Bounds on the magnetization curve of the spin-1 Heisenberg antiferromagnet on a bond-depleted face-centred cubic lattice, J = (1, 1, 1, 1)

Spins 1 sit on an infinite face-centred cubic lattice with 1/6 of its bonds removed. Its 3D cell has four sites (A1 to A4), and A3(0,1,0) is A3 shifted by (0,1,0) cells. Each cell's 20 bonds form four symmetry classes:
class 1, J₁ = 1: A1–A3(0,1,0), A2–A4(−1,0,0) (making dimers)
class 2, J₂ = 1: A1–A3, A2–A4 (making dimers)
class 3, J₃ = 1: A1–A2(1,0,0), A1–A2(1,0,1), A1–A4(0,1,0), A1–A4(0,1,1), A2–A3(0,1,0), A2–A3(0,1,−1), A3–A4(−1,0,0), A3–A4(−1,0,1) (making one-dimensional strands)
class 4, J₄ = 1: A1–A2, A1–A2(0,0,1), A1–A4, A1–A4(0,0,1), A2–A3, A2–A3(0,0,−1), A3–A4, A3–A4(0,0,1) (making one-dimensional strands)
H = Σ J Sᵢ·Sⱼ − h Σ Sᶻᵢ counts each bond once, with ħ = 1. Bound the ground-state energy per site e at every h ≥ 0, and the field h* at which all spins become polarized.

Decimal bounds and ranges are rounded outwards (lower ends down, upper ends up). Gaps come from the rounded bounds.

Let c₁, c₂, c₃, c₄ be the mean of ⟨S·S⟩ over each class, and m that of ⟨Sᶻ⟩. Then e = (1/2)c₁ + (1/2)c₂ + 2c₃ + 2c₄ − hm. A piece with total spin T has Tᶻ ≤ T, so any rising line under its levels, plotted against T, is an operator inequality in Tᶻ. Averaged over the piece's symmetry copies, it holds for these means in any state. S₁, S₂, … are a piece's spins as listed, and a sum of spins shares its letter with its quantum number.

The bond A1–A3(0,1,0) has levels −2, −1, 1 at T = 0, 1, 2, so c₁ ≥ max[−2, 2m − 2, 4m − 3].
The bond A1–A3 likewise gives c₂ ≥ max[−2, 2m − 2, 4m − 3].
The bond A1–A2(1,0,0) likewise gives c₃ ≥ max[−2, 2m − 2, 4m − 3].
The bond A1–A2 likewise gives c₄ ≥ max[−2, 2m − 2, 4m − 3].
(a) On the tetrahedron {A1, A2, A3, A4}, T = S₁+S₂+S₃+S₄ gives S₁·S₂ + S₁·S₃ + S₁·S₄ + S₂·S₃ + S₂·S₄ + S₃·S₄ = (1/2)T(T+1) − 4. Its lowest level for each T is −4, −3, −1, 2, 6 at T = 0, 1, 2, 3, 4, and Tᶻ averages to 4m. So
  2c₂ + 4c₄ ≥ max[−4, 4m − 4, 8m − 5, 12m − 7, 16m − 10].
(b) On the triangle {A1, A2, A3(0,1,0)}, T = S₁+S₂+S₃ gives S₁·S₂ + S₁·S₃ + S₂·S₃ = (1/2)T(T+1) − 3. Its lowest level for each T is −3, −2, 0, 3 at T = 0, 1, 2, 3, and Tᶻ averages to 3m. So
  c₁ + c₃ + c₄ ≥ max[−3, 3m − 3, 6m − 4, 9m − 6].
(c) On the complete bipartite graph of 2 + 4 sites {A1, A3(1,1,0), A2(1,0,0), A4(0,1,0), A2(1,0,1), A4(0,1,1)}, K = S₁+S₂, L = S₃+S₄+S₅+S₆ and T = K+L give K·L = (1/2)T(T+1) − (1/2)L(L+1) − (1/2)K(K+1). Its lowest level for each T is −6, −8, −10, −7, −3, 2, 8 at T = 0, 1, 2, 3, 4, 5, 6, and Tᶻ averages to 6m. So
  8c₃ ≥ max[−10, 18m − 16, 24m − 19, 30m − 23, 36m − 28].
(d) On the bow tie {A1, A4, A2(1,0,0), A4(0,0,1), A2(1,0,1)}, K = S₂+S₃, L = S₄+S₅, M = K+L and T = S₁+M give 2S₁·M + S₄·S₅ + S₂·S₃ = T(T+1) − M(M+1) + (1/2)L(L+1) + (1/2)K(K+1) − 6. Its lowest level for each T is −7, −8, −8, −8, 0, 10 at T = 0, 1, 2, 3, 4, 5, and Tᶻ averages to 5m. So
  2c₁ + 4c₃ + 4c₄ ≥ max[−8, 40m − 32, 50m − 40].

Minimizing e under these, with c₁ ≤ 1, c₂ ≤ 1, c₃ ≤ 1, c₄ ≤ 1 and |m| ≤ 1, gives a broken line:
h | optimal c₁, c₂, c₃, c₄ | optimal m | e ≥
0 to 1 | −3/2, −2, −5/4, 0 | 0 | −17/4
1 to 2 | −1/2, −1/2, −5/4, −1/2 | 1/4 | −4 − (1/4)h
2 to 17/4 | 0, 1/3, −5/4, −3/4 | 1/3 | −23/6 − (1/3)h
17/4 to 75/8 | 16/41, 1, −193/164, −167/164 | 15/41 | −303/82 − (15/41)h
75/8 to 12 | 5/8, 1, −7/8, −3/4 | 1/2 | −39/16 − (1/2)h
12 to 27/2 | 5/8, 1, −1/2, −3/8 | 5/8 | −15/16 − (5/8)h
27/2 to 15 | 7/12, 1, −1/3, −1/4 | 2/3 | −3/8 − (2/3)h
15 to 33/2 | 3/4, 1, 0, 0 | 3/4 | 7/8 − (3/4)h
above 33/2 | 1, 1, 1, 1 | 1 | 5 − h
As e is concave in h, and its slope is at least −1, only the corners need proof, each by a positive combination of the inequalities. For example:
  h = 0: e = (1/2)(c₂ + 2c₄) + c₃ + (1/2)(c₁ + 2c₃ + 2c₄) ≥ −1 − 5/4 − 2 = −17/4
  h = 75/8: e = (1/4)(−c₂) + (3/4)(c₂ + 2c₄ − 4m) + (1/2)(c₁ + c₃ + c₄ − 6m) + (3/8)(4c₃ − 9m) ≥ −1/4 − 15/8 − 2 − 3 = −57/8
  h = 33/2: e = (3/2)(c₃ − 4m) + (1/2)(c₄ − 4m) + (1/2)(c₂ + 2c₄ − 8m) + (1/2)(c₁ + c₃ + c₄ − 9m) ≥ −9/2 − 3/2 − 5/2 − 3 = −23/2

Trial states give upper bounds. In the cone state the spins have azimuth 0° at A1, 180° at A2, 0° at A3, 180° at A4 in every cell, and one polar angle θ. So e ≤ −3 sin²θ + 5 cos²θ − h cos θ, which is least at cos θ = (1/16)h, up to 1.
State 1 has A1 and A3 down and the rest up: c₁ = 1, c₂ = 1, c₃ = −1, c₄ = −1 and m = 0, so e ≤ −3.
State 2 has all spins up: c₁ = 1, c₂ = 1, c₃ = 1, c₄ = 1 and m = 1, so e ≤ 5 − h.

The pieces are added one at a time below. Gaps are relative to 3.000, the size of the trial energy at h = 0. The last column is what the inequalities allow once e is at most the trial energy, before that is rounded.
h | e ≥ from bonds | with (a) | with (b) | with (c) | with (d) | e ≤ | gap | m over its saturated value
0 | −10.000 | −7.500 | −6.250 | −5.125 | −4.250 | −3.000 (state 1) | 42% | ≤ 0.44
2.5 | −10.000 | −7.500 | −6.250 | −5.125 | −4.667 | −3.195 (cone) | 49% | ≤ 0.56
5 | −10.000 | −7.500 | −6.250 | −5.667 | −5.525 | −3.781 (cone) | 58% | ≤ 0.66
7.5 | −10.000 | −7.625 | −6.625 | −6.500 | −6.440 | −4.757 (cone) | 56% | 0.07 to 0.75
10 | −10.000 | −8.500 | −7.625 | −7.438 | −7.438 | −6.125 (cone) | 44% | 0.20 to 0.83
12.5 | −11.250 | −9.750 | −8.875 | −8.750 | −8.750 | −7.882 (cone) | 29% | 0.32 to 0.91
15 | −12.500 | −11.000 | −10.375 | −10.375 | −10.375 | −10.031 (cone) | 11% | 0.53 to 0.98

Above h = 33/2 the lower bound equals the polarized state's energy, so h* ≤ 33/2. The cone is lower than that state up to h = 16. So 16.000 ≤ h* ≤ 16.500.